Bounds from concavity in the Hubbard model on the diamond chain at n = 1

Spin-½ electrons move on an infinite one-dimensional lattice with sites A, B and C in each cell. Each cell's bonds, with the far end's cell offset in brackets, are A–B, A–C, B–A(1), C–A(1). Coordination numbers are 4 for A, and 2 for B and C.

  H = −Σ_bonds t T_ij + Σ_sites (U/2) q_i²,

with T_ij = Σ_σ (c†_iσ c_jσ + h.c.) and q_i = n_i − 1. Here t = 1 and U = 2. There is n = 1 electron per site, and e is the ground-state energy per site. What do energy bounds at other values of U prove about w = ⟨∂H/∂U⟩ per site, in any ground state at U = 2?

Bounds on e and w are rounded outwards (lower ones down, upper ones up). Gaps come from the printed numbers.

Here w = (1/6)⟨q_i² on A⟩ + (1/3)⟨q_i² on B and C⟩, averaged over equivalent terms. The ground state at U = 2 is a trial state at any other U, so e(U) ≤ e(2) + (U − 2)w. A lower bound at a larger U therefore limits w from below, and one at a smaller U from above.

Lower bounds come from Anderson's argument. In a symmetry-averaged state equivalent terms have equal means, so one cell of H has the same mean as any cluster operator h with the same total coefficient for each type of term. That mean is at least the lowest level of h over all particle numbers. The equivalent sites are B ~ C. The coefficients are optimized on the sites A0 B0 C0 A1, and then on A0 B0 C0 A1 B1 C1 A2 B2, there with T_ij and S_i·S_j allowed on further pairs (S_i the spin at i), in 33 s a point. Sites are named by position, so B1 is site B of cell 1. Upper bounds are from matrix-product states of bond dimension up to 56. The gap between the two is given relative to the energy that the upper bound gains over uncorrelated sites, filled at random so as to minimize just the on-site terms. These have energy 0.

At U = 2, with sites numbered from 1 as listed, the coefficients on four sites round to
  h = −4(T_12 + T_13 + T_24 + T_34)/4 + (q_1² + q_4²)/2 + 2(q_2² + q_3²)/2.
With 0, 1, 2, … electrons the lowest levels are about 3.00, 0.23, −2.22, −2.75, −3.069, −2.75, −2.22, 0.23, 3.00. The proved minimum gives e ≥ −3.0691/3 ≥ −1.024.

At U = 4, the coefficients on four sites round to
  h = −4(T_12 + T_13 + T_24 + T_34)/4 + 2(q_1² + q_4²)/2 + 4(q_2² + q_3²)/2.
The levels are about 6.00, 2.44, −0.61, −1.71, −2.424, −1.71, −0.61, 2.44, 6.00. The proved minimum gives e ≥ −2.4245/3 ≥ −0.809.

The table's other lower bounds, including all those on 8 sites, come from separate certificates that are not shown. Unless stated otherwise, what follows uses the better lower bound in each row.
U | lower bound, 4 sites | lower bound, 8 sites | upper bound | gap
0 | −1.334 | −1.258 | – | –
0.5 | −1.245 | −1.157 | – | –
1 | −1.164 | −1.065 | −1.009 | 5.6%
1.5 | −1.090 | −0.979 | – | –
2 | −1.024 | −0.900 | −0.850 | 5.9%
3 | −0.907 | −0.762 | – | –
4 | −0.809 | −0.650 | −0.616 | 5.5%
6 | −0.656 | −0.487 | – | –
8 | −0.545 | −0.384 | – | –

The chords from U = 2 are:
  to 0: w ≤ (−0.850 + 1.258)/2 ≤ 0.204
  to 0.5: w ≤ (−0.850 + 1.157)/1.5 ≤ 0.205
  to 1: w ≤ (−0.850 + 1.065) ≤ 0.215
  to 1.5: w ≤ (−0.850 + 0.979)/0.5 ≤ 0.258
  to 3: w ≥ (−0.762 + 0.850) ≥ 0.088
  to 4: w ≥ (−0.650 + 0.850)/2 ≥ 0.100
  to 6: w ≥ (−0.487 + 0.850)/4 ≥ 0.090
  to 8: w ≥ (−0.384 + 0.850)/6 ≥ 0.077
So 0.100 ≤ w ≤ 0.204, from U = 4 and 0. The trial state has 0.144 (uncertified). With four sites the range is 0.050 to 0.242. The short chord to 3 is not the best, and over so small a step the gap 0.05 amounts to 0.050 in w.

At U = 1 the best chords go to 3 and 0: w ≥ (−0.762 + 1.009)/2 ≥ 0.123 and w ≤ (−1.009 + 1.258) ≤ 0.249, against 0.174 in the trial state.
At U = 4 the best chords go to 6 and 2: w ≥ (−0.487 + 0.616)/2 ≥ 0.064 and w ≤ (−0.616 + 0.900)/2 ≤ 0.142, against 0.093 in the trial state.
These two ranges overlap, so they do not prove that w changes at all. Concavity also fills in the table: e(2.5) is at least the average of −0.900 and −0.762, so at least −0.831, and at most −0.850 + 0.5 × (0.204) ≤ −0.748.